Raising a lower bound with T1 and T2 operators, a few at a time: 4 electrons in 5 orbitals of the molecule B=C=C with its B–C2 bond stretched to 2.80 Å

The molecule C₂H₃B (SMILES B=C=C, with its heavy atoms numbered from the left), with its B–C2 bond stretched from 1.36 to 2.80 Å. It lies in the yz plane. Bond lengths in Å: B–H4 1.15. We keep 4 electrons in 5 delocalized RHF/6-31G orbitals, named by their main parts, and freeze the other 16. Filled in the mean field: 1 = σ(B–H4), 2 = py(B). Empty: 3 = sp(B) + σ*(B–H4), 4 = px(B), 5 = sp(B) − σ*(B–H4).

Let a_p and b_p remove an up and a down electron from orbital p, and E_pq = a_p†a_q + b_p†b_q. Then H = Σ h_pq E_pq + ½ Σ (pq|rs) (E_pq E_rs − δ_qr E_ps) is defined by these rounded integrals, with h_pq = h_qp and (pq|rs) = (qp|rs) = (rs|pq). Any others are set to zero. That can drop small repulsion integrals. With that and the rounding, this H is only a model of the active space. Energies are in millihartree.
h11 = −1940, h22 = −1360, h33 = −1437, h44 = −1436, h55 = −1051, h13 = 44, h15 = 80, h35 = 39
(11|11) = 582, (11|22) = 396, (11|33) = 389, (11|44) = 427, (11|55) = 561, (22|22) = 417, (22|33) = 399, (22|44) = 401, (22|55) = 389, (33|33) = 480, (33|44) = 425, (33|55) = 415, (44|44) = 481, (44|55) = 420, (55|55) = 586
(12|12) = 52, (13|13) = 58, (14|14) = 59, (15|15) = 111, (23|23) = 45, (24|24) = 23, (25|25) = 22, (34|34) = 51, (35|35) = 71, (45|45) = 26
(11|13) = −69, (11|15) = 7, (11|35) = −66, (22|13) = 29, (22|15) = −57, (22|35) = 17, (33|13) = 37, (33|15) = −22, (33|35) = 51, (44|13) = 32, (44|15) = −67, (44|35) = 18, (55|13) = −64, (55|15) = 36, (55|35) = −62
(12|23) = 33, (12|25) = −27, (13|15) = −50, (13|35) = 52, (14|34) = 37, (14|45) = −31, (15|35) = −49, (23|25) = −10, (34|45) = −12

E₀ is the lowest energy of this finite-basis H for 4 electrons with total spin 0. ⟨H⟩ is linear in the moments γ_pq = ⟨E_pq⟩ and Γ(pq|rs) = ⟨E_pq E_rs⟩ − δ_qr γ_ps, the spin-free one- and two-electron reduced density matrices (RDMs). As H is real, we can take the state to be real, with γ_pq = γ_qp and Γ(pq|rs) = Γ(rs|pq) = Γ(qp|sr). Minimizing ⟨H⟩ over all values of the moments that meet a chosen set of necessary conditions is a semidefinite program, and gives a lower bound (the variational 2-RDM method, or bootstrap).

Our operators are the excitations E_pq, the triplet excitations M_pq = √6 b_p†a_q, the singlet pairs S_pq = b_q a_p + b_p a_q, the triplet pairs T_pq = √6 a_q a_p, the hole pairs S† and T†, and c_p = √2 a_p and c†. The square roots only clear fractions. Averaging a state over all directions of its spin leaves γ and Γ unchanged, so we always do so, for trial states too. Then γ and Γ determine the averages of our operators' products, through ⟨a_p†a_q⟩ = γ_pq/2, ⟨a_p†b_r†b_s a_q⟩ = [2Γ(pq|rs) + Γ(ps|rq)]/6 and ⟨a_p†a_r†a_s a_q⟩ = [Γ(pq|rs) − Γ(ps|rq)]/6, and the same with a and b exchanged.

The N-representability conditions that we impose are:
- Sum rules, two for the number of electrons and one for the total spin: Σ γ_pp = 4, Σ_r Γ(pq|rr) = 3γ_pq and Σ_r Γ(pr|rq) = 0.
- The square O†O has ⟨O†O⟩ ≥ 0 for every real combination O of the operators in a chosen basis, so that their moment matrix ⟨A†B⟩ is positive semidefinite. It has a block for each type of operator, and the constant 1 counts as type E. Complete blocks give the P (S, T), Q (S†, T†) and G (E, M) conditions.

For a cubic operator O, the three-body terms cancel in the anticommutator {O†, O} = O†O + OO†, which we take as its square. So ⟨{O†, O}⟩ ≥ 0 is one more condition on the same moments (Erdahl). Cubic operators in the basis get blocks of their own, with entries ⟨{A†, B}⟩. The blocks Ec and Ma hold the products E_pq c_r (spin 1/2) and M_pq a_r (spin 3/2), and if complete they give the T2 condition. Sc and Ta hold S_pq c_r (spin 1/2) and T_pq a_r (spin 3/2), and give T1. Not all are independent, as S_pq c_r + S_qr c_p + S_rp c_q = 0. As in the T2′ condition, block Ec can also take linear operators L′ and L″, through ⟨(O + L′)†(O + L′) + (O + L″)(O + L″)†⟩ ≥ 0. We still write this as ⟨{O†, O}⟩, counting L′ and L″ among O's terms and marking them, as in c1′ and c1″.

This H is small enough to diagonalize, so we do that first. To make a trial state, we take the main kets of the exact lowest state, and optimize and round their amplitudes. This trial state, which we don't normalize, gives an upper bound. In its kets, pq creates the singlet pair a_p†b_q† + a_q†b_p†, and pp creates a_p†b_p†.
ψ = 500|11 33⟩ − 112|11 44⟩ − 109|11 22⟩ + 38|13 44⟩ + 34|13 22⟩ − 28|33 44⟩ − 27|33 55⟩ − 24|11 55⟩ − 24|22 33⟩ − 18|13 55⟩ − 13|11 35⟩ + 11|44 55⟩ + 10|22 55⟩ + 8|22 44⟩
Its energy is U ≈ −4302.699, and its correlation energy, counted from its first ket, is 51. The orbitals hold 1.96, 0.11, 1.80, 0.12 and 0.02 electrons, each rounded separately. By the gap we mean U minus the lower bound, and by a gain or loss a rise or fall of the lower bound. We also use E₀ to judge our progress and decide when to stop.

We start with every linear and quadratic operator in the basis. The bound is then −4307.25.

At each step we look for single operators or small groups that would rule out the current minimizer, and shortlist them, mainly by cheap estimates that use ψ. We try each candidate by solving again, and keep the one that raises the bound most per operator. Those that we show or work through are picked afterwards: the winner, and a sample that favours large gains and violations. Choices are made before rounding, and ties or very near ties are broken arbitrarily. Gains, losses and computed bounds follow from the rounded gaps, so a very small gain or loss shows as zero. Moments, matrix entries, weights and other diagnostics are each rounded from unrounded values, so they can disagree in the last digits, or show as zero when small. Numbers are computed in floating point unless they are called proved. Proved bounds are rounded outwards, and the windows between them come from the printed numbers, as do percentages. By the minimizer we mean the optimal moments, taken near their analytic centre if they aren't unique.

In tables, O combines the new operators, and perhaps some already in the basis, so that its square has a negative average at the minimizer.

Steps 1 and 2, showing only what we keep:
step | gap | add | O | ⟨{O†, O}⟩ | in ψ | gain
1 | 4.55 | M11a5, M31a3, M31a5 | M31a5 + 0.9 M11a5 − 0.6 M31a3 | −0.083 | 0.0017 | 2.34
2 | 2.205 | M13a5 | M11a5 + 0.5 M31a5 − 0.4 M31a3 − 0.2 M13a5 | −0.0042 | 0.00077 | 0.159

The dual solution is a certificate: it writes ⟨H⟩ as the bound plus nonnegative terms, such as weighted squares. A term's slack is its value in ψ, so the slacks add up to the gap and show where the bound, or ψ, falls short. In a tight certificate, an operator's square can therefore have a large weight only if the operator nearly annihilates ψ. A certificate's split into squares isn't unique, so squares that we quote in different places can come from different splits.

Step 3. The gap is 2.046. We try 22 candidates, and show 6.
Slack in each block or other part of the certificate, leaving out any that rounds to zero: E 0.76, M 0.38, S 0.37, S† 0.34, T 0.15, Ma 0.05.
Terms with most slack, taking at most one from each block: the square of E15 − 0.71 E35 − 0.53 E13 + 0.76 + … with weight 92 has 0.5; the square of S11† + 0.34 S33† + 0.3 S15† − 0.29 S13† + … with weight 54 has 0.31.
Gains from some candidates: M11a2, M12a3 and M21a3 → 0.113; M22a3 → 0.080; M41a4 → 0.011; M51a5 → 0.055; M53a5 → 0.084; S13c5, S22c5 and S44c5 → 0.186.
A larger group can help where its members can't. So when progress is slow, we may also add many of a block's operators at once, and repeatedly drop those that the certificate needs least. Of the groups along the way that are small enough for one step (never over 14) and keep over 15% of the gain that the pruning starts with, we take the one that gains most per operator. Blocks that are hardly violated or lack fewer than four operators are left out. A dash means that the operators added gain too little to be worth pruning, or that pruning left no such group. In block Ec the pruning starts from only 64 of the missing operators.
block | lowest eigenvalue if complete | missing operators | gain from all | group left by pruning | its gain | per operator
Ec | −0.066 | 135 | 1.963 | E12c2, E13c3, E14c4, E15c5, E32c2, E34c4, E35c3, E35c5, c1′, c3′, c1″, c3″, c5″ | 0.975 | 0.075
Ma | −0.048 | 46 | 0.917 | M11a3, M51a5 | 0.328 | 0.164
Sc | −0.038 | 50 | 0.600 | S11c2, S11c4, S13c2, S13c4, S22c4, S33c4, S44c2, S45c1 | 0.127 | 0.016
We keep M11a3 and M51a5.

Step 4, showing only what we keep:
step | gap | add | O | ⟨{O†, O}⟩ | in ψ | gain
4 | 1.718 | M53a5 | M53a5 + 0.5 M11a3 + 0.4 M11a5 + 0.4 M31a5 | −0.0040 | 0.00080 | 0.090

Step 5. The gap is 1.628. We try 31 candidates, and show 4.
Gains from some candidates: E12c5, E21c5, E23c5 and E32c5 → 0.039; M11a2, M12a3, M21a3 and M32a3 → 0.110; M23a4, M32a4 and M42a3 → 0.004; S45c1 and S45c3 → 0.006.
We again add many operators at once and prune them. In block Ec the pruning starts from only 64 of the missing operators.
block | lowest eigenvalue if complete | missing operators | gain from all | group left by pruning | its gain | per operator
Ec | −0.057 | 135 | 1.545 | E11c3, E12c2, E14c4, E15c5, E31c3, E32c2, E34c4, E35c5, E55c3, c1″, c3″ | 0.622 | 0.057
Ma | −0.042 | 43 | 0.499 | M11a2, M11a4, M12a3, M13a4, M21a3, M41a3 | 0.232 | 0.039
Sc | −0.030 | 50 | 0.590 | S11c2, S11c4, S13c2, S13c4, S22c4, S33c4, S44c2 | 0.106 | 0.015
We keep E11c3, E12c2, E14c4, E15c5, E31c3, E32c2, E34c4, E35c5, E55c3, c1″ and c3″.

Steps 6 to 8, showing only what we keep:
step | gap | add | O | ⟨{O†, O}⟩ | in ψ | gain
6 | 1.006 | E55c1 | (no short one found with round coefficients and a sizeable violation) | – | – | 0.091
7 | 0.915 | E22c5 | (no short one found with round coefficients and a sizeable violation) | – | – | 0.069
8 | 0.846 | E15c3 | (no short one found with round coefficients and a sizeable violation) | – | – | 0.065

If a square averages to −v at the minimizer, forcing it up to zero should raise the bound by about kv²/2, where k is its stiffness. A new operator often gains more than that, since it allows other squares too. One extra solve gives the stiffness of every square: 1/k = gᵀ(∇²Φ)⁻¹g, where g is the gradient of that average with respect to the independent moments, and Φ = −μ Σ log det is the interior-point solver's barrier, summed over the blocks and scalar inequalities, at the central path's point with μ = gap/200.

Step 9. The gap is 0.781. We try 48 candidates, and show 8.
Slack by part: E 0.13, M 0.03, S 0.32, S† 0.07, T 0.03, Ec 0.17, Ma 0.03.
add | lowest eigenvector of the enlarged matrix | eigenvalue −v | eigenvector's square in ψ | k | kv²/2 | gain
E11c1 | 0.9 c1″ + 0.3 c3″ − 0.1 E34c4 − 0.03 E11c1 + … | −0.00019 | 0.00068 | 2100000 | 0.038 | 0.040
E33c1 | c1″ + 0.2 c3″ − 0.1 E34c4 − 0.022 E33c1 + … | −0.000081 | 0.00072 | 1800000 | 0.006 | 0.013
E45c4 | 0.9 c1″ + 0.3 c3″ − 0.1 E34c4 + 0.05 E45c4 + … | −0.00033 | 0.00080 | 480000 | 0.026 | 0.050
E45c4, c1′ | 0.9 c1″ + 0.3 c3″ − 0.1 E34c4 − 0.1 E32c2 + … | −0.00053 | 0.00089 | 320000 | 0.045 | 0.082
E51c3 | 0.9 c1″ + 0.2 c3″ − 0.1 E55c1 + 0.005 E51c3 + … | −0.000076 | 0.00071 | 8000000 | 0.023 | 0.019
E54c4 | 0.9 c1″ + 0.3 c3″ − 0.1 E34c4 + 0.04 E54c4 + … | −0.00015 | 0.00076 | 2100000 | 0.024 | 0.029
M22a5 | 0.5 M22a5 + 0.5 M11a5 − 0.5 M53a5 + 0.4 M31a5 + … | −0.0025 | 0.00003 | 2500 | 0.008 | 0.010
M33a5 | 0.6 M31a5 − 0.5 M33a5 + 0.4 M51a5 + 0.3 M11a5 + … | −0.0022 | 0.00040 | 6500 | 0.016 | 0.039
We keep E45c4, which takes two electrons from px(B) and sp(B) − σ*(B–H4) and puts one into px(B).

Step 10. The gap is 0.731. We try 47 candidates, and show 9.
Terms with most slack: the square of c1″ + 0.24 c3″ − 0.11 E34c4 − 0.1 E32c2 + … with weight 246 has 0.18; the square of S15 − 0.99 S44 − 0.79 S22 − 0.38 S33 + … with weight 19 has 0.15; the square of E15 − 0.62 E35 − 0.11 E33 + 0.24 + … with weight 100 has 0.11.
The minimizer has Γ(12|25) = 0.007 (0.000 in ψ; coefficient −54 in ⟨H⟩, counting every term with this moment) and Γ(22|22) = 0.112 (0.105 in ψ). For A = M11a5, B = M21a2, C = M31a5 and D = M13a5,
⟨{A†, A}⟩ = 3γ11 − 3Γ(11|11) − Γ(11|55) − 2Γ(15|51) = 0.0617
⟨{A†, B}⟩ = −2Γ(12|25) − Γ(15|22) = −0.00323, ⟨{B†, B}⟩ = 3γ22 − Γ(11|22) − 2Γ(12|21) − 3Γ(22|22) = 0.0022
⟨{A†, C}⟩ = 3γ13 − 3Γ(11|13) − 2Γ(13|55) − Γ(15|53) = −0.0472, ⟨{B†, C}⟩ = −Γ(22|35) − 2Γ(23|52) = 0.0004, ⟨{C†, C}⟩ = 3γ33 − 2Γ(11|33) + Γ(11|55) − Γ(13|31) − Γ(15|51) − 2Γ(33|55) − Γ(35|53) = 0.0410
⟨{A†, D}⟩ = −3Γ(11|13) + Γ(13|55) − Γ(15|53) = 0.1784, ⟨{B†, D}⟩ = 0, ⟨{C†, D}⟩ = −3Γ(13|13) = −0.1324, ⟨{D†, D}⟩ = 3γ11 − 2Γ(11|33) − 2Γ(11|55) − Γ(13|31) − Γ(15|51) + Γ(33|55) − Γ(35|53) = 0.556
So O = A + B + 0.4C − 0.22D has ⟨{O†, O}⟩ = −0.0017, against 0.00023 in ψ.
Adding M21a2 would give the enlarged matrix the lowest eigenvalue −0.00083, whose eigenvector's square has stiffness 3400, which suggests a gain of 0.001. It gains 0.008.
Other candidates:
add | eigenvector | −v | in ψ | k | kv²/2 | gain
E13c3 | 0.9 c1″ + 0.2 c3″ − 0.1 E34c4 − 0.1 E13c3 + … | −0.00028 | 0.00080 | 530000 | 0.021 | 0.042
E15c1 | 0.9 c1″ + 0.3 c3″ − 0.1 E34c4 + 0.005 E15c1 + … | −0.000035 | 0.00064 | 4000000 | 0.002 | 0.006
E22c3 | c1″ + 0.1 c3″ − 0.1 E32c2 + 0.1 E22c3 + … | −0.00028 | 0.0011 | 120000 | 0.005 | 0.021
E33c1 | c1″ + 0.2 c3″ − 0.1 E34c4 − 0.021 E33c1 + … | −0.000071 | 0.00071 | 2000000 | 0.005 | 0.011
E44c1 | 0.9 c1″ + 0.2 c3″ − 0.1 E34c4 − 0.011 E44c1 + … | −0.000050 | 0.00063 | 7200000 | 0.009 | 0.011
c1′ | 0.9 c1″ + 0.3 c3″ − 0.1 E34c4 − 0.03 c1′ + … | −0.00015 | 0.00070 | 2900000 | 0.033 | 0.032
M22a5 | 0.6 M31a5 + 0.5 M51a5 + 0.5 M22a5 + 0.4 M11a5 + … | −0.0020 | 0.00023 | 4000 | 0.008 | 0.013
M33a5 | 0.6 M31a5 − 0.5 M33a5 + 0.4 M51a5 + 0.3 M11a5 + … | −0.0022 | 0.00040 | 6500 | 0.016 | 0.036
We keep E13c3, which takes two electrons from sp(B) + σ*(B–H4) and puts one into σ(B–H4). The new certificate has E13c3 in the square of c1″ + 0.2 c3″ − 0.11 E34c4 − 0.06 E13c3 + …, with weight 246, and its cross terms with E13c3 supply 28 of the coefficient 58 of Γ(13|13) in ⟨H⟩.

Step 11. The gap is 0.689. We try 45 candidates, and show 9.
The minimizer has γ33 = 1.790 (1.800 in ψ) and Γ(12|25) = 0.007 (0.000 in ψ; coefficient −54 in ⟨H⟩). For A = M51a5, B = M22a5, C = M31a5 and D = M11a5,
⟨{A†, A}⟩ = 3γ55 − Γ(11|55) − 2Γ(15|51) − 3Γ(55|55) = 0.0044
⟨{A†, B}⟩ = −2Γ(12|25) − Γ(15|22) = −0.0035, ⟨{B†, B}⟩ = 3γ22 − 3Γ(22|22) − Γ(22|55) − 2Γ(25|52) = 0.0059
⟨{A†, C}⟩ = 3γ35 − 2Γ(11|35) − Γ(13|51) − 3Γ(35|55) = −0.0040, ⟨{B†, C}⟩ = −2Γ(12|23) − Γ(13|22) = −0.0003, ⟨{C†, C}⟩ = 3γ33 − 2Γ(11|33) + Γ(11|55) − Γ(13|31) − Γ(15|51) − 2Γ(33|55) − Γ(35|53) = 0.0417
⟨{A†, D}⟩ = 3γ15 − 3Γ(11|15) − 3Γ(15|55) = 0.0007, ⟨{B†, D}⟩ = −Γ(11|22) − 2Γ(12|21) = −0.0045, ⟨{C†, D}⟩ = 3γ13 − 3Γ(11|13) − 2Γ(13|55) − Γ(15|53) = −0.0481, ⟨{D†, D}⟩ = 3γ11 − 3Γ(11|11) − Γ(11|55) − 2Γ(15|51) = 0.0620
So O = A + 0.9B + 0.9C + 0.7D has ⟨{O†, O}⟩ = −0.0059, against 0.00048 in ψ.
Adding M22a5 would give eigenvalue −0.0021 and stiffness 3700, so we expect 0.008. It gains 0.016.
Other candidates:
add | eigenvector | −v | in ψ | k | kv²/2 | gain
E22c3 | c1″ + 0.1 c3″ − 0.1 E32c2 + 0.08 E22c3 + … | −0.00018 | 0.00089 | 190000 | 0.003 | 0.011
E25c2 | 0.9 c1″ + 0.3 E25c2 + 0.2 c3″ + 0.1 E22c5 + … | −0.00046 | 0.00051 | 62000 | 0.007 | 0.011
E33c1 | c1″ + 0.2 c3″ − 0.1 E34c4 − 0.03 E33c1 + … | −0.00015 | 0.00075 | 990000 | 0.011 | 0.023
E51c5 | 0.9 c1″ − 0.4 E51c5 − 0.2 E55c1 + 0.2 c3″ + … | −0.00020 | 0.00092 | 400000 | 0.008 | 0.022
M22a3 | 0.7 M22a3 + 0.6 M11a3 − 0.2 M31a5 + 0.2 M31a3 + … | −0.00044 | 0.000012 | 8500 | 0.001 | 0.005
M33a5 | 0.6 M31a5 − 0.5 M33a5 + 0.3 M51a5 + 0.3 M11a5 + … | −0.0025 | 0.00049 | 5600 | 0.018 | 0.039
M44a5 | 0.6 M44a5 − 0.6 M53a5 + 0.4 M11a5 − 0.3 M51a5 + … | −0.00038 | 0.00018 | 3200 | <0.001 | 0.000
M51a3 | 0.6 M53a5 + 0.6 M51a5 − 0.4 M31a5 + 0.04 M51a3 + … | −0.0011 | 0.0013 | 7200 | 0.004 | 0.014
We keep M33a5, which takes two electrons from sp(B) + σ*(B–H4) and sp(B) − σ*(B–H4) and puts one into sp(B) + σ*(B–H4).

Step 12. The gap is 0.650. We try 45 candidates, and show 8.
The minimizer has Γ(22|55) = 0.008 (0.001 in ψ) and Γ(12|52) = 0.0050 (0.0031 in ψ; coefficient −54 in ⟨H⟩). For A = M52a5, B = M21a5 and C = M12a5,
⟨{A†, A}⟩ = 3γ55 − Γ(22|55) − 2Γ(25|52) − 3Γ(55|55) = 0.0035
⟨{A†, B}⟩ = −3Γ(12|52) = −0.0150, ⟨{B†, B}⟩ = 3γ22 − 2Γ(11|22) + Γ(11|55) − Γ(12|21) − Γ(15|51) − 2Γ(22|55) − Γ(25|52) = 0.051
⟨{A†, C}⟩ = 3γ15 − Γ(12|25) − 2Γ(15|22) − 3Γ(15|55) = −0.005, ⟨{B†, C}⟩ = −3Γ(12|12) = 0.27, ⟨{C†, C}⟩ = 3γ11 − 2Γ(11|22) − 2Γ(11|55) − Γ(12|21) − Γ(15|51) + Γ(22|55) − Γ(25|52) = 5.58
So O = A + 0.4B − 0.02C has ⟨{O†, O}⟩ = −0.0022, against 0.0036 in ψ.
Adding M12a5, M21a5 and M52a5 would give eigenvalue −0.0020 and stiffness 8000, so we expect 0.016. They gain 0.018, though none of them helps alone.
Other candidates:
add | eigenvector | −v | in ψ | k | kv²/2 | gain
E13c5 | c1″ + 0.2 c3″ − 0.1 E34c4 + 0.024 E13c5 + … | −0.00014 | 0.00064 | 1600000 | 0.016 | 0.026
E13c5, E22c3 | c1″ + 0.2 c3″ − 0.1 E32c2 − 0.1 E55c3 + … | −0.00035 | 0.0010 | 140000 | 0.009 | 0.036
E22c3 | c1″ + 0.2 c3″ − 0.1 E32c2 + 0.07 E22c3 + … | −0.00016 | 0.00075 | 260000 | 0.003 | 0.013
E25c2 | 0.9 c1″ + 0.3 E25c2 + 0.2 c3″ + 0.1 E22c5 + … | −0.00024 | 0.00046 | 57000 | 0.002 | 0.005
M22a5 | 0.5 M22a5 + 0.5 M31a5 + 0.5 M51a5 + 0.4 M11a5 + … | −0.00083 | 0.00012 | 6000 | 0.002 | 0.002
M44a5 | 0.7 M44a5 − 0.6 M31a5 − 0.4 M51a5 + 0.3 M33a5 + … | −0.0011 | 0.00012 | 3600 | 0.002 | 0.002
M51a3 | 0.7 M51a5 + 0.4 M53a5 − 0.4 M31a5 + 0.05 M51a3 + … | −0.0021 | 0.0014 | 9000 | 0.020 | 0.055
We keep M51a3, which takes two electrons from σ(B–H4) and sp(B) + σ*(B–H4) and puts one into sp(B) − σ*(B–H4). To see why M51a5 and M51a3 go together, note that M51a5|11 35⟩ = M51a3|11 33⟩. These kets have amplitudes −13 and 500 in ψ, so they cancel in M51a5 + 0.026 M51a3. Its square averages to 0.000003 in ψ, against 0.0036 for M51a5 alone. The new certificate has M51a3 in the square of M51a5 − 0.29 M11a5 − 0.27 M33a5 + 0.03 M51a3 + …, with weight 75.

Step 13. The gap is 0.595. We try 41 candidates, and show 6.
The minimizer has Γ(11|22) = 0.198 (0.184 in ψ) and Γ(22|22) = 0.111 (0.105 in ψ). For A = M11a5, B = M22a5, C = M31a5 and D = M13a5,
⟨{A†, A}⟩ = 3γ11 − 3Γ(11|11) − Γ(11|55) − 2Γ(15|51) = 0.0611
⟨{A†, B}⟩ = −Γ(11|22) − 2Γ(12|21) = −0.00367, ⟨{B†, B}⟩ = 3γ22 − 3Γ(22|22) − Γ(22|55) − 2Γ(25|52) = 0.0037
⟨{A†, C}⟩ = 3γ13 − 3Γ(11|13) − 2Γ(13|55) − Γ(15|53) = −0.0485, ⟨{B†, C}⟩ = −2Γ(12|23) − Γ(13|22) = 0.0008, ⟨{C†, C}⟩ = 3γ33 − 2Γ(11|33) + Γ(11|55) − Γ(13|31) − Γ(15|51) − 2Γ(33|55) − Γ(35|53) = 0.0420
⟨{A†, D}⟩ = −3Γ(11|13) + Γ(13|55) − Γ(15|53) = 0.1776, ⟨{B†, D}⟩ = −2Γ(12|23) − Γ(13|22) = 0.0008, ⟨{C†, D}⟩ = −3Γ(13|13) = −0.1359, ⟨{D†, D}⟩ = 3γ11 − 2Γ(11|33) − 2Γ(11|55) − Γ(13|31) − Γ(15|51) + Γ(33|55) − Γ(35|53) = 0.556
So O = A + 0.8B + 0.5C − 0.2D has ⟨{O†, O}⟩ = −0.0016, against 0.00006 in ψ.
Adding M22a5 would give eigenvalue −0.0011 and stiffness 3400, so we expect 0.002. It gains 0.002.
Other candidates:
add | eigenvector | −v | in ψ | k | kv²/2 | gain
E51c5 | 0.9 c1″ − 0.3 E51c5 − 0.2 E55c1 + 0.2 c3″ + … | −0.00016 | 0.00065 | 1100000 | 0.014 | 0.026
E54c4 | 0.9 c1″ + 0.2 c3″ − 0.1 E34c4 + 0.03 E54c4 + … | −0.000081 | 0.00050 | 5200000 | 0.017 | 0.018
M22a3 | 0.7 M11a3 + 0.6 M22a3 + 0.3 M33a5 + 0.3 M31a3 + … | −0.0011 | 0.00001 | 5000 | 0.003 | 0.005
M43a4 | 0.8 M43a4 + 0.3 M31a3 + 0.3 M33a5 + 0.2 M11a3 + … | −0.0021 | 0.00005 | 1400 | 0.003 | 0.005
M44a5 | 0.7 M44a5 − 0.5 M31a5 + 0.3 M33a5 − 0.3 M11a5 + … | −0.0016 | 0.00002 | 2200 | 0.003 | 0.002
We keep E51c5, which takes two electrons from σ(B–H4) and sp(B) − σ*(B–H4) and puts one into sp(B) − σ*(B–H4).

Step 14. The gap is 0.569. We try 43 candidates, and show 6.
The minimizer has γ33 = 1.791 (1.800 in ψ). For A = M44a5, B = M31a5, C = M11a5 and D = M51a3,
⟨{A†, A}⟩ = 3γ44 − 3Γ(44|44) − Γ(44|55) − 2Γ(45|54) = 0.0003
⟨{A†, B}⟩ = −Γ(13|44) − 2Γ(14|43) = 0.00117, ⟨{B†, B}⟩ = 3γ33 − 2Γ(11|33) + Γ(11|55) − Γ(13|31) − Γ(15|51) − 2Γ(33|55) − Γ(35|53) = 0.0421
⟨{A†, C}⟩ = −Γ(11|44) − 2Γ(14|41) = 0.0004, ⟨{B†, C}⟩ = 3γ13 − 3Γ(11|13) − 2Γ(13|55) − Γ(15|53) = −0.0488, ⟨{C†, C}⟩ = 3γ11 − 3Γ(11|11) − Γ(11|55) − 2Γ(15|51) = 0.0610
⟨{A†, D}⟩ = 0, ⟨{B†, D}⟩ = −3Γ(35|35) = 0.281, ⟨{C†, D}⟩ = −3Γ(15|35) = −0.204, ⟨{D†, D}⟩ = 3γ55 + Γ(11|33) − 2Γ(11|55) − Γ(13|31) − Γ(15|51) − 2Γ(33|55) − Γ(35|53) = 5.28
So O = A − 0.9B − 0.6C + 0.02D has ⟨{O†, O}⟩ = −0.0020, against 0.00014 in ψ.
Adding M44a5 would give eigenvalue −0.0014 and stiffness 2800, so we expect 0.003. It gains 0.001.
Other candidates:
add | eigenvector | −v | in ψ | k | kv²/2 | gain
E35c3, E52c2 | 0.9 c1″ + 0.3 c3″ − 0.3 E51c5 − 0.2 E55c1 + … | −0.00024 | 0.00057 | 840000 | 0.024 | 0.043
E52c2 | 0.9 c1″ − 0.3 E51c5 + 0.2 c3″ + 0.04 E52c2 + … | −0.00014 | 0.00059 | 1700000 | 0.017 | 0.027
E54c4 | 0.8 c1″ − 0.4 E51c5 + 0.3 c3″ + 0.06 E54c4 + … | −0.00027 | 0.00076 | 880000 | 0.032 | 0.052
M21a2 | 0.8 M21a2 − 0.4 M31a5 + 0.2 M51a5 − 0.2 M11a3 + … | −0.00077 | 0.00019 | 3200 | 0.001 | 0.006
M43a4 | 0.8 M43a4 + 0.4 M31a3 + 0.3 M11a3 + 0.1 M33a5 + … | −0.0019 | 0.00005 | 1800 | 0.003 | 0.003
We keep E54c4, which takes two electrons from px(B) and puts one into sp(B) − σ*(B–H4).

Step 15. The gap is 0.517. We try 41 candidates, and show 9.
Terms with most slack: the square of c1″ − 0.3 E51c5 + 0.22 c3″ − 0.18 E55c1 + … with weight 251 has 0.15; the square of S22 − 0.91 S15 + 0.7 S44 − 0.48 S55 + … with weight 20 has 0.11; the square of M51a5 + 0.35 M53a5 − 0.27 M33a5 + 0.2 M31a5 + … with weight 94 has 0.05.
add | eigenvector | −v | in ψ | k | kv²/2 | gain
E13c5 | 0.9 c1″ − 0.3 E51c5 + 0.2 c3″ + 0.023 E13c5 + … | −0.00013 | 0.00058 | 1500000 | 0.013 | 0.024
E22c1 | 0.9 c1″ − 0.3 E51c5 + 0.2 c3″ − 0.006 E22c1 + … | −0.000013 | 0.00047 | 14000000 | 0.001 | 0.003
E22c3 | 0.9 c1″ − 0.3 E51c5 + 0.2 c3″ + 0.05 E22c3 + … | −0.000090 | 0.00057 | 840000 | 0.003 | 0.011
E33c5 | 0.8 c1″ + 0.4 c3″ − 0.3 E51c5 − 0.005 E33c5 + … | −0.00015 | 0.00049 | 770000 | 0.009 | 0.021
E35c3 | 0.8 c1″ + 0.4 c3″ − 0.3 E51c5 + 0.011 E35c3 + … | −0.00015 | 0.00049 | 730000 | 0.008 | 0.020
E53c3 | 0.6 c1″ − 0.6 E51c5 − 0.4 E55c1 + 0.03 E53c3 + … | −0.00030 | 0.00083 | 250000 | 0.011 | 0.023
M21a2 | 0.8 M21a2 − 0.6 M31a5 − 0.2 M11a5 − 0.09 M11a3 + … | −0.0013 | 0.00005 | 2400 | 0.002 | 0.007
M43a4 | 0.8 M43a4 + 0.4 M31a3 + 0.4 M33a5 + 0.2 M11a3 + … | −0.0017 | 0.00013 | 2500 | 0.004 | 0.004
M44a5 | 0.7 M44a5 − 0.4 M31a5 + 0.3 M53a5 + 0.3 M51a5 + … | −0.0015 | 0.00005 | 3400 | 0.004 | 0.003
We keep E13c5, which takes two electrons from sp(B) + σ*(B–H4) and sp(B) − σ*(B–H4) and puts one into σ(B–H4).

Step 16. The gap is 0.493. We try 39 candidates, and show 6.
Slack by part: E 0.002, M 0.014, S 0.222, S† 0.038, T 0.007, Ec 0.165, Ma 0.045.
add | eigenvector | −v | in ψ | k | kv²/2 | gain
E33c1 | 0.9 c1″ − 0.3 E51c5 − 0.2 E55c1 − 0.018 E33c1 + … | −0.000053 | 0.00055 | 10000000 | 0.014 | 0.014
E44c5 | 0.8 c1″ + 0.4 E45c4 + 0.2 E44c5 + 0.2 c3″ + … | −0.00024 | 0.00030 | 43000 | 0.001 | 0.002
E53c3 | 0.7 c1″ − 0.6 E51c5 − 0.4 E55c1 + 0.04 E53c3 + … | −0.00036 | 0.00084 | 210000 | 0.014 | 0.030
c1′ | 0.9 c1″ − 0.3 E51c5 + 0.2 c3″ − 0.015 c1′ + … | −0.000041 | 0.00053 | 10000000 | 0.008 | 0.010
M43a4 | 0.8 M43a4 + 0.4 M31a3 + 0.4 M33a5 + 0.2 M13a5 + … | −0.0017 | 0.00008 | 2700 | 0.004 | 0.004
M44a5 | 0.7 M44a5 − 0.4 M31a5 + 0.4 M51a5 + 0.4 M53a5 + … | −0.0015 | 0.00006 | 3700 | 0.004 | 0.002
We keep E53c3, which takes two electrons from sp(B) + σ*(B–H4) and puts one into sp(B) − σ*(B–H4).

Step 17. The gap is 0.463. We try 34 candidates, and show 9.
add | eigenvector | −v | in ψ | k | kv²/2 | gain
E15c1 | 0.8 c1″ + 0.4 c3″ − 0.3 E51c5 + 0.013 E15c1 + … | −0.00021 | 0.00053 | 440000 | 0.010 | 0.021
E33c5, E35c3, c3′ | 0.6 E35c3 + 0.4 c1″ + 0.4 c3″ + 0.3 E33c5 + … | −0.00094 | 0.00050 | 52000 | 0.023 | 0.043
E35c1 | 0.9 c1″ + 0.3 c3″ + 0.1 E35c1 − 0.1 E34c4 + … | −0.000072 | 0.00046 | 620000 | 0.002 | 0.006
E44c5 | 0.8 c1″ + 0.4 E45c4 + 0.3 c3″ + 0.2 E44c5 + … | −0.00015 | 0.00031 | 61000 | 0.001 | 0.003
E52c2 | 0.6 c1″ − 0.6 E51c5 − 0.4 E55c1 + 0.2 E52c2 + … | −0.00070 | 0.0012 | 59000 | 0.014 | 0.041
E53c5 | 0.7 c1″ − 0.3 E51c5 + 0.3 c3″ + 0.3 E53c5 + … | −0.00030 | 0.00060 | 470000 | 0.021 | 0.033
M21a2 | 0.8 M21a2 − 0.5 M31a5 − 0.2 M11a5 − 0.1 M11a3 + … | −0.0011 | 0.00002 | 2900 | 0.002 | 0.009
M22a5 | 0.7 M22a5 − 0.6 M53a5 + 0.4 M11a5 − 0.2 M51a5 + … | −0.00092 | 0.000075 | 3400 | 0.001 | 0.004
M43a4 | 0.8 M43a4 + 0.4 M31a3 + 0.4 M33a5 + 0.2 M13a5 + … | −0.0012 | 0.00007 | 3100 | 0.002 | 0.007
We keep E52c2, which takes two electrons from py(B) and puts one into sp(B) − σ*(B–H4).

Step 18. The gap is 0.422. We try 42 candidates, and show 8.
add | eigenvector | −v | in ψ | k | kv²/2 | gain
E11c1 | 0.7 c1″ + 0.6 c3″ − 0.2 E55c3 − 0.021 E11c1 + … | −0.000061 | 0.00045 | 1100000 | 0.002 | 0.011
E33c3 | 0.7 c1″ + 0.6 c3″ − 0.2 E34c4 − 0.05 E33c3 + … | −0.000045 | 0.00048 | 870000 | 0.001 | 0.009
E35c3 | 0.7 c3″ + 0.6 c1″ − 0.2 E34c4 + 0.017 E35c3 + … | −0.00036 | 0.00044 | 290000 | 0.019 | 0.035
E44c5 | 0.8 c1″ + 0.4 E45c4 + 0.3 c3″ + 0.2 E44c5 + … | −0.00013 | 0.00027 | 32000 | <0.001 | 0.001
E53c5 | 0.7 c1″ + 0.5 c3″ + 0.4 E53c5 − 0.2 E51c5 + … | −0.00038 | 0.00053 | 450000 | 0.032 | 0.044
M21a2 | 0.7 M21a2 + 0.5 M51a5 − 0.3 M31a5 + 0.2 M53a5 + … | −0.00070 | 0.000063 | 3300 | 0.001 | 0.002
M43a4 | 0.8 M43a4 + 0.5 M31a3 + 0.3 M11a3 − 0.06 M11a5 + … | −0.0020 | 0.00002 | 1600 | 0.003 | 0.002
M44a5 | 0.7 M44a5 − 0.4 M31a5 + 0.4 M33a5 − 0.4 M11a5 + … | −0.0015 | 0.00003 | 2700 | 0.003 | 0.001
We keep E53c5, which takes two electrons from sp(B) + σ*(B–H4) and sp(B) − σ*(B–H4) and puts one into sp(B) − σ*(B–H4).

Step 19. The gap is 0.378. We try 41 candidates, and show 8.
Terms with most slack: the square of c1″ − 0.47 E51c5 − 0.3 E55c1 + 0.28 c3″ + … with weight 259 has 0.19.
add | eigenvector | −v | in ψ | k | kv²/2 | gain
E13c1 | 0.7 c1″ + 0.6 c3″ − 0.3 E51c5 + 0.04 E13c1 + … | −0.000059 | 0.00049 | 2000000 | 0.003 | 0.017
E33c5 | 0.8 E53c5 + 0.4 E55c3 + 0.2 c1″ + 0.018 E33c5 + … | −0.00028 | 0.00036 | 150000 | 0.006 | 0.009
E35c1, E55c5 | 0.7 E51c5 + 0.4 E35c1 + 0.3 E55c5 + 0.3 E55c1 + … | −0.00052 | 0.00030 | 180000 | 0.024 | 0.036
c1′ | 0.7 c3″ + 0.5 c1″ + 0.2 E53c5 − 0.019 c1′ + … | −0.000071 | 0.00056 | 670000 | 0.002 | 0.014
c5″ | 0.8 E53c5 + 0.4 E55c3 + 0.3 c1″ + 0.04 c5″ + … | −0.00028 | 0.00035 | 150000 | 0.006 | 0.009
M43a4 | 0.9 M43a4 + 0.3 M31a3 + 0.3 M11a3 + 0.2 M33a5 + … | −0.0020 | 0.00002 | 1200 | 0.002 | 0.003
M44a5 | 0.7 M44a5 − 0.4 M31a5 + 0.4 M51a5 − 0.3 M11a5 + … | −0.0017 | 0.00004 | 2300 | 0.003 | 0.002
S24c1, S24c3, S24c5 | 0.7 S24c3 + 0.7 S24c1 − 0.018 S24c5 | −0.00052 | 0.00083 | 23000 | 0.003 | 0.004
We keep E35c1 and E55c5. Since E35c1 takes an electron from the nearly empty sp(B) − σ*(B–H4), and its adjoint puts an electron into the nearly full σ(B–H4), both nearly annihilate ψ, and its square averages to only 0.053 there. The new certificate has E35c1 in the square of E51c5 + 0.49 E35c1 − 0.44 c3″ + 0.26 c1″ + 0.26 E55c1 + …, with weight 64, and its cross terms with E35c1 supply −33 of the coefficient −132 of Γ(11|35) in ⟨H⟩.

Step 20. The gap is 0.342. We try 39 candidates, and show 7.
add | eigenvector | −v | in ψ | k | kv²/2 | gain
E11c1 | 0.7 c3″ + 0.6 c1″ + 0.3 E53c5 − 0.03 E11c1 + … | −0.00010 | 0.00046 | 640000 | 0.003 | 0.015
E31c5 | 0.7 c1″ − 0.4 E55c5 + 0.3 E31c5 − 0.3 E51c5 + … | −0.00034 | 0.00068 | 210000 | 0.012 | 0.024
c5′ | 0.6 c3″ + 0.4 c5′ + 0.4 c1″ − 0.3 E55c5 + … | −0.00031 | 0.00037 | 320000 | 0.015 | 0.025
c5″ | 0.9 E53c5 + 0.4 E55c3 + 0.2 E51c5 + 0.04 c5″ + … | −0.00025 | 0.00046 | 99000 | 0.003 | 0.011
M41a4 | 0.6 M31a3 + 0.6 M41a4 − 0.3 M11a5 + 0.2 M33a5 + … | −0.00092 | 0.00028 | 11000 | 0.005 | 0.006
M43a4 | 0.8 M43a4 + 0.4 M31a3 + 0.4 M11a3 − 0.05 M31a5 + … | −0.0023 | 0.00001 | 2000 | 0.005 | 0.007
M44a5 | 0.6 M44a5 − 0.5 M31a5 + 0.4 M33a5 − 0.3 M11a5 + … | −0.0019 | 0.00003 | 4200 | 0.008 | 0.011
We keep c5′.

Step 21. The gap is 0.317. We try 39 candidates, and show 6.
Slack by part: E 0.002, M 0.012, S 0.031, S† 0.040, T 0.004, Ec 0.207, Ma 0.021.
add | eigenvector | −v | in ψ | k | kv²/2 | gain
E15c1 | 0.9 E53c5 + 0.4 E55c3 + 0.1 c1″ − 0.04 E15c1 + … | −0.00038 | 0.00060 | 72000 | 0.005 | 0.012
E22c3, E44c3, c1′ | 0.5 E55c3 − 0.4 E22c3 − 0.4 E44c3 − 0.3 E31c3 + … | −0.0014 | 0.0015 | 23000 | 0.023 | 0.049
E44c3 | 0.7 c3″ − 0.4 E55c5 + 0.3 c5′ + 0.04 E44c3 + … | −0.00010 | 0.00051 | 250000 | 0.001 | 0.004
c5″ | 0.9 E53c5 + 0.4 E55c3 − 0.2 E51c5 + 0.04 c5″ + … | −0.00039 | 0.00060 | 73000 | 0.006 | 0.012
M22a3 | 0.7 M11a3 + 0.5 M22a3 + 0.3 M31a3 + 0.3 M33a5 + … | −0.0012 | 0.00003 | 9200 | 0.007 | 0.007
M44a5 | 0.6 M44a5 − 0.5 M31a5 + 0.4 M33a5 + 0.3 M53a5 + … | −0.0019 | 0.00002 | 3900 | 0.007 | 0.009
We keep E22c3, E44c3 and c1′.

With 37 operators added, the bound is −4302.967 and the gap is 0.268. We stop here, because little is left to gain in this way.

To judge what completing one block would gain, we can add up kv²/2 over the negative eigenvectors that it would have at the last minimizer:
block | lowest eigenvalue | Σ kv²/2 | gain
Ec | −0.0031 | 0.15 | 0.186
Ma | −0.0040 | 0.040 | 0.051
Sc | −0.0026 | 0.035 | 0.065
Ta | 0.0007 | 0 | 0.000
Completing every cubic block would leave a gap of 0.081.

To see which of the first 18 choices still matter, we take each out of the final basis in turn:
operators | gain when added | loss if removed now
M11a5, M31a3, M31a5 | 2.34 | 0.352
M13a5 | 0.159 | 0.047
M11a3, M51a5 | 0.328 | 0.115
M53a5 | 0.090 | 0.018
E11c3, E12c2, E14c4, E15c5, E31c3, E32c2, E34c4, E35c5, E55c3, c1″, c3″ | 0.622 | 1.196
E55c1 | 0.091 | 0.054
E22c5 | 0.069 | 0.044
E15c3 | 0.065 | 0.022
E45c4 | 0.050 | 0.018
E13c3 | 0.042 | 0.018
M33a5 | 0.039 | 0.077
M51a3 | 0.055 | 0.043
E51c5 | 0.026 | 0.097
E54c4 | 0.052 | 0.069
E13c5 | 0.024 | 0.021
E53c3 | 0.030 | 0.029
E52c2 | 0.041 | 0.044
E53c5 | 0.044 | 0.034

The sum-of-squares certificate for the conditions that we chose, rounded to rational numbers and verified in exact arithmetic, proves E₀ ≥ −4302.968. These are some of its main squares:
weight | operator | slack
246 | c1″ − 0.37 E51c5 + 0.36 c3″ + 0.19 E53c5 + … | 0.122
98 | M51a5 + 0.31 M31a5 − 0.24 M11a5 − 0.24 M33a5 + … | 0.011
49 | E55c5 − 0.77 c5′ + 0.43 E51c5 + 0.34 E55c3 + … | 0.043
30 | M31a5 + 0.61 M11a5 − 0.45 M11a3 − 0.35 M53a5 + … | 0.004
21 | E51c5 + 0.52 E35c1 + 0.49 c3″ + 0.45 c5′ + … | 0.015
7.3 | M11a5 + 0.85 M53a5 − 0.49 M31a3 − 0.43 M13a5 + … | 0.006
Since M31a5 takes an electron from the nearly empty sp(B) − σ*(B–H4), and its adjoint puts an electron into the nearly full σ(B–H4), both nearly annihilate ψ, and its square averages to only 0.041 there.

With the trial state, we have proved −4302.968 ≤ E₀ ≤ −4302.699, a window of 0.269, or 0.53% of ψ's correlation energy. Our earlier diagonalization gave E₀ ≈ −4302.771, so the lower bound is off by 0.197 and the upper by 0.072.